Random springs in a harmonic fishbone chain: the zero-point energy

Atoms of mass 1 on the infinite fishbone chain (a backbone of A sites, each with two B sites hanging from it) have one displacement x each. An A site (1/3 of all) has 2 backbone bonds and 2 side bonds, and a B site has 1 side bond. A bond costs ½K(x_i − x_j)², with K = 1 (backbone) and 1 (side), and each site has a tether x². Independently, with probability 1/2, each bond has its stiffness multiplied by 1/9.
Bound the quantum ground-state energy per atom, e, with ħ = 1.

Bounds and ranges, including those in percent, are rounded outwards (lower ends down, upper ends up). Gaps and other percentages come from the printed bounds.

Let ξ = 1 or 1/9 be the factor on a bond's stiffness, so that ξ_k = ⟨ξᵏ⟩ = 5/9, 41/81, 365/729, 3281/6561. With D the force-constant matrix in mass-weighted coordinates, e = ½ tr √D per atom. This is 0.972506 to 0.972507 if every ξ = 1, and 0.744464 to 0.744465 if every ξ = 1/9. It is jointly concave in the ξ's and, as a trace norm, jointly convex in their square roots. By Jensen's inequality, the uniform crystal with ξ = 5/9 gives e ≤ 0.8694, and that with ξ = 4/9 = ⟨√ξ⟩² gives e ≥ 0.8407. Raising one ξ lowers D^(−1/2), and with it the slope of e in any other, so e is also concave in the probability. Two pure domains thus give e ≥ 1/2 × 0.972506 + 1/2 × 0.744464 ≥ 0.8584.

At most μ₀ = 1 mode per atom can have ω > 0. The moments μ_k = tr Dᵏ per atom are sums over closed walks on the springs. Staying on one has the weight K(1/m_i + 1/m_j), and stepping to another at the same atom ±K/m (a tether is a spring with one end fixed). Using one bond j times brings a factor ξ_j:
μ₁ = 2 + 2ξ₁ = 28/9
μ₂ = 4 + 8ξ₁ + 4ξ₂ + 4ξ₁² = 316/27
μ₃ = 8 + 24ξ₁ + 24ξ₂ + 24ξ₁² + 8ξ₃ + 24ξ₁ξ₂ + 8ξ₁³ = 38648/729
μ₄ = 16 + 64ξ₁ + 96ξ₂ + 96ξ₁² + 64ξ₃ + 192ξ₁ξ₂ + 64ξ₁³ + 16ξ₄ + 64ξ₁ξ₃ + 36ξ₂² + 92ξ₁²ξ₂ + 8ξ₁⁴ = 201896/729

Now 2e sums ω over the modes, and μ_k sums ω²ᵏ. By Hölder's inequality, e ≤ ½√(μ₀μ₁) ≤ 0.8820 and e ≥ ½√(μ₁³/μ₂) ≥ 0.8020. Polynomials that are nonnegative for ω ≥ 0 and have no odd power beyond ω, summed over the modes, do better:
(ω − 1.5)²(ω − 2.5)²(ω² + 8ω + 19.75) = ω⁶ − 20.75ω⁴ + 238.1875ω² − 480ω + 277.734375 ≥ 0, so 960e ≤ 277.734375μ₀ + 238.1875μ₁ − 20.75μ₂ + μ₃, or e ≤ 0.8635.
ω(ω − 1.5)²(ω − 2.5)²(316ω³ + 2528ω² + 7201ω + 7680) = 316ω⁸ − 5597ω⁶ + 36387.25ω⁴ − 129135.9375ω² + 108000ω ≥ 0, so 216000e ≥ 129135.9375μ₁ − 36387.25μ₂ + 5597μ₃ − 316μ₄, or e ≥ 0.8569.

Such polynomials with n double roots need the moments up to μ_2n, and the best roots are Gauss nodes. The moments are exact, from an expansion in the fluctuations of ξ with the listed number of terms.
n | μ_2n/μ_(2n−1) | terms | e ≥ | e ≤ | gap/upper bound | seconds from n − 1 to n
2 | 5.22 | 101 | 0.8580 | 0.8634 | 0.63% | 0.003
3 | 6.10 | 489 | 0.86235 | 0.86279 | 0.051% | 0.004
4 | 6.53 | 2034 | 0.862705 | 0.862747 | 0.0049% | 0.01
5 | 6.79 | 7780 | 0.862741 | 0.862745 | 0.00046% | 0.04
In all, 0.862741 ≤ e ≤ 0.862745.

The random mixture lies 0.495% to 0.497% above two pure domains. At other probabilities, with n = 8:
probability | μ₁ | μ₂ | e ≥ | e ≤ | excess over domains
0.1 | 172/45 | 18.214 | 0.951151 | 0.951152 | 0.152% to 0.153%
0.25 | 32/9 | 1268/81 | 0.918580 | 0.918581 | 0.336% to 0.338%
0.75 | 8/3 | 220/27 | 0.804778 | 0.804779 | 0.412% to 0.413%
0.9 | 2.4 | 1396/225 | 0.768885 | 0.768886 | 0.210% to 0.211%